Three bosons in a row of four wells, in one dimension

Three bosons (ħ = m = 1) move in the continuum on the whole line, in the potential v(x) = −4 exp(−(x + 3)²) − 4 exp(−(x + 1)²) − 5 exp(−(x − 1)²) − 4 exp(−(x − 3)²). They have the Gaussian repulsion w(r) = 2 exp(−r²). E is the lowest level, and E′ the second level.

Bounds, including those on v, orbital energies and Onsager's cost, are rounded outwards (lower ones down, upper ones up). Gaps come from the printed numbers.

Cutting the line at ±7 with Neumann conditions can only lower E, and v ≥ −0.001 outside. With one, two or three particles out there, their repulsion dropped and the rest bounded as below, the energy is at least −7.491 − 0.001 = −7.492, −4.108 − 2 × 0.001 = −4.110 or −3 × 0.001 = −0.003. So a lower bound for |x| < 7 holds on the whole line, up to −7.492.

Inside the cuts, orbitals 1 to 4 have energies of at least −4.108, −3.407, −3.093, −2.814. Dropping w gives E ≥ −3 × 4.108 = −12.324.

Onsager: w is positive definite, so the three particles with countercharges 0.4, 0.7, 1 and 0.5 at −3, −1, 1 and 3 have energy ≥ 0, self-terms included. In place of their repulsion, v gains 0.4w(|x + 3|) + 0.7w(|x + 1|) + w(|x − 1|) + 0.5w(|x − 3|), at a cost of ½(3 + 0.4² + 0.7² + 1² + 0.5²)w(0) + 1.48w(2) + 0.75w(4) + 0.2w(6) ≤ 4.955. The new levels inside the cuts give E ≥ −3 × 2.525 − 4.955 = −12.530, worse than dropping w.

A preliminary trial state gives E ≤ −10.57. Bazley's inequality w ≥ P[P(w + c)⁻¹P]⁻¹P − c holds for any projection P and shift c > 0. If P keeps the orbital products with energy under the cutoff −10.57 + 3c, all others stay at or above −10.57, and a finite matrix gives the bound. Projected singly, the pairs in the orbitals (1,1,1), even or odd under exchange, would trade means for harmonic means:
pair | number | ⟨w⟩ | 1/⟨1/(w + 0.2)⟩ − 0.2
(1,1) even | 3 | 1.177 | 0.605
First order is about −12.324 + 3 × 1.177 ≈ −8.793. The cutoff −9.97 keeps eleven states and gives −10.782. The best trial state's main configurations in the first eight orbitals have these uncertified weights.
orbitals | energy | in that matrix's lowest state | in the best trial state
(1,1,2) | −2 × 4.108 − 3.407 = −11.623 | 0.3911 | 0.3743
(1,1,3) | −2 × 4.108 − 3.093 = −11.309 | 0.2559 | 0.2644
(1,2,3) | −4.108 − 3.407 − 3.093 = −10.608 | 0.1463 | 0.1314
(1,1,1) | −3 × 4.108 = −12.324 | 0.1562 | 0.1011
(1,3,3) | −4.108 − 2 × 3.093 = −10.294 | 0.0120 | 0.0234
(1,2,2) | −4.108 − 2 × 3.407 = −10.922 | 0.0271 | 0.0176
(1,2,4) | −4.108 − 3.407 − 2.814 = −10.329 | 0.0059 | 0.0165
all others | – | 0.0055 | 0.0713

Rayleigh–Ritz with walls at ±7 gives upper bounds, and gaps are relative to w's effect, 1.75.
c | cutoff | Neumann states | lower | upper | gap | time
0.2 | −9.97 | 11 | −10.79 | −10.45 | 19% | 70 ms
0.7 | −8.47 | 27 | −10.614 | −10.554 | 3.4% | 0.099 s
1.5 | −6.07 | 89 | −10.5798 | −10.5753 | 0.26% | 0.13 s
3 | −1.57 | 366 | −10.57703 | −10.57674 | 0.017% | 0.25 s
5 | 4.43 | 1011 | −10.576857 | −10.576810 | 0.0027% | 1.2 s
At the fixed cutoff −1.57, c = 0.15 gives −10.57855, c = 1.5 gives −10.57722, c = 3 gives −10.57703 and c = 3.3 gives only the omitted states' −1.57 − 3 × 3.3 = −11.47. Altogether −10.576857 ≤ E ≤ −10.576810.

The same method encloses the other states.
state | bound without w (inside the cuts) | main orbitals and weight | lower | upper | minus E
second level | −11.623 | (1,2,2), 37% | −10.223014 | −10.222947 | [0.353796, 0.353910]
third level | −11.309 | (1,1,4), 18% | −9.985673 | −9.985617 | [0.591137, 0.591240]

Other repulsions give:
w | E | E′ − E
0.2 exp(−r²) | [−11.98644, −11.98634] | [0.55058, 0.55074]
0.5 exp(−r²) | [−11.55437, −11.55412] | [0.38226, 0.38272]
exp(−r²) | [−11.07260, −11.07229] | [0.32274, 0.32340]
3 exp(−r²) | [−10.32165, −10.32078] | [0.35418, 0.35645]